Temple's bound with a proved gap for a 12-site piece of the triangular lattice in the Hubbard model

The sites, with one orbital each, lie on a triangular grid:

 1   2
   3   4   5   6
 7   8       9
  10  11  12

The 19 nearest-neighbour bonds are 1–2–3–4–5–6, 7–8, 10–11–12, 1–3, 2–4, 3–7, 3–8, 4–8, 5–9, 6–9, 7–10, 8–10, 8–11 and 9–12. The Hamiltonian is H = −t Σ hᵢⱼ + U Σ nᵢ↑nᵢ↓, where hᵢⱼ = Σσ (c†ᵢσ cⱼσ + h.c.) hops along a bond. Here t = −1 and U = 3, so energies are in units of |t|.

With five electrons and total spin 3/2, this finite lattice model has 5,148 multiplets, with energies E₀ ≤ E₁ ≤ …. We bound E₀ from both sides, using only products of the Hamiltonian with vectors.

Bounds are rounded outwards: lower ones (including Temple's ρ) down, and upper ones (the mean energies) up. Differences and percentages come from the printed numbers.

Temple's inequality says that a state with mean energy m and variance σ² gives E₀ ≥ m − σ²/(ρ − m), provided that m < ρ ≤ E₁. It follows from ⟨(H − E₀)(H − ρ)⟩ ≥ 0. A Ritz value for E₁ is an upper bound, so it can't serve as ρ. But the repulsion is positive, so no level Eⱼ falls as U grows, and at U = 0 all are known. The one-electron levels are −2.2464, −1.8399, −1.7106, −1.3031, −1, −0.8018, −0.2050, 0.3250, 0.8442, 2.0796, 2.2368 and 3.6212. Listing their occupations from the lowest up, the free quartets begin:

level | occupations | energy
E₀ | 2111 | −9.3464
E₁ | 21101 | −9.0433
E₂ | 1211 | −8.9399
E₃ | 211001 | −8.8451
E₄ | 1121 | −8.8106
E₅ | 12101 | −8.6368
E₆ | 21011 | −8.6358
E₇ | 11201 | −8.5075

The free E₁ gives ρ = −9.044, but at U = 3 the best trial state has m = −8.652910, which is above it. So start from E₇ ≥ −8.508 and raise U in steps, with the start and the steps planned from the numerical low spectrum up to the final U. Eⱼ ≥ x means that at most j levels lie below x, so finding i of them in a window under x leaves at most j − i below the window, there and at all larger U. Residuals verify each value to 10⁻⁴ (0.1 s in all, without the planning).

U | known | eigenvalues found below that | conclusion
0.35 | E₇ ≥ −8.508 | −8.5140, −8.52694 | E₅ ≥ −8.528
1 | E₅ ≥ −8.528 | −8.5336, −8.5505 | E₃ ≥ −8.551
1.25 | E₃ ≥ −8.551 | −8.5596 | E₂ ≥ −8.560
2 | E₂ ≥ −8.560 | −8.5724 | E₁ ≥ −8.573

So ρ = −8.573 is valid at U = 3, whereas such a chain from E₄ or E₅ is estimated to end near −8.93 or −8.75. The trial states are Lanczos vectors grown from the free ground quartet, which has Σ⟨nᵢ↑nᵢ↓⟩ = 0.0045 + 0.0103 + 0.0117 + 0.1012 + 0.0370 + 0.0003 + 0.0299 + 0.0747 + 0.0345 + 0.0033 + 0.0443 + 0.0228 = 0.3745, and so m ≈ −9.3464 + 3×0.3745. The tridiagonal matrix begins with −8.22, −1.79, −2.19, −1.17, −1.44 on its diagonal and 1.45, 2.70, 3.56, 3.39 beside it. Lehmann's bound is Temple's for the vector of the same Krylov space that makes it highest. Widths are shares of the 0.430 that m gains in all.

Lanczos steps | m ≥ E₀ | σ² | ρ − m | Temple | width | Lehmann | width
0 | −8.223 | 2.11 | −0.350 | no bound | – | no bound | –
1 | −8.535 | 0.324 | −0.038 | no bound | – | no bound | –
2 | −8.5953 | 0.137 | 0.0223 | −14.8 | 1443% | −13.7 | 1187%
3 | −8.6218 | 0.0582 | 0.0488 | −9.82 | 279% | −9.43 | 188%
4 | −8.633 | 0.0271 | 0.060 | −9.09 | 106% | −8.91 | 64%
6 | −8.642 | 0.0138 | 0.069 | −8.85 | 48% | −8.718 | 18%
8 | −8.6477 | 0.00908 | 0.0747 | −8.77 | 28% | −8.681 | 7.7%
10 | −8.650 | 0.00448 | 0.077 | −8.709 | 14% | −8.667 | 4.0%
12 | −8.6518 | 0.00177 | 0.0788 | −8.675 | 5.4% | −8.6588 | 1.6%
15 | −8.65248 | 0.000722 | 0.07948 | −8.6616 | 2.1% | −8.6548 | 0.54%
20 | −8.65285 | 0.000138 | 0.07985 | −8.6546 | 0.41% | −8.65332 | 0.11%
25 | −8.652910 | 0.000015 | 0.079910 | −8.65310 | 0.044% | −8.652973 | 0.015%

Taking E₀ ≈ −8.652910, after eight steps the upper bound is off by 0.0052 and Temple's by 0.12. The inequality allows the admixed states to sit at ρ, 0.0799 above E₀, while their typical excitation energy σ²/(m − E₀) is 0.00908/0.0052 ≈ 1.7. The numerical E₁ ≈ −8.446 in place of ρ would narrow Temple's last bracket by a factor of 2.59. Temple's last bound is −8.65310, and Lehmann's best gives −8.652973 ≤ E₀ ≤ −8.652910. This quartet is nondegenerate, with the next at least 0.079910 higher.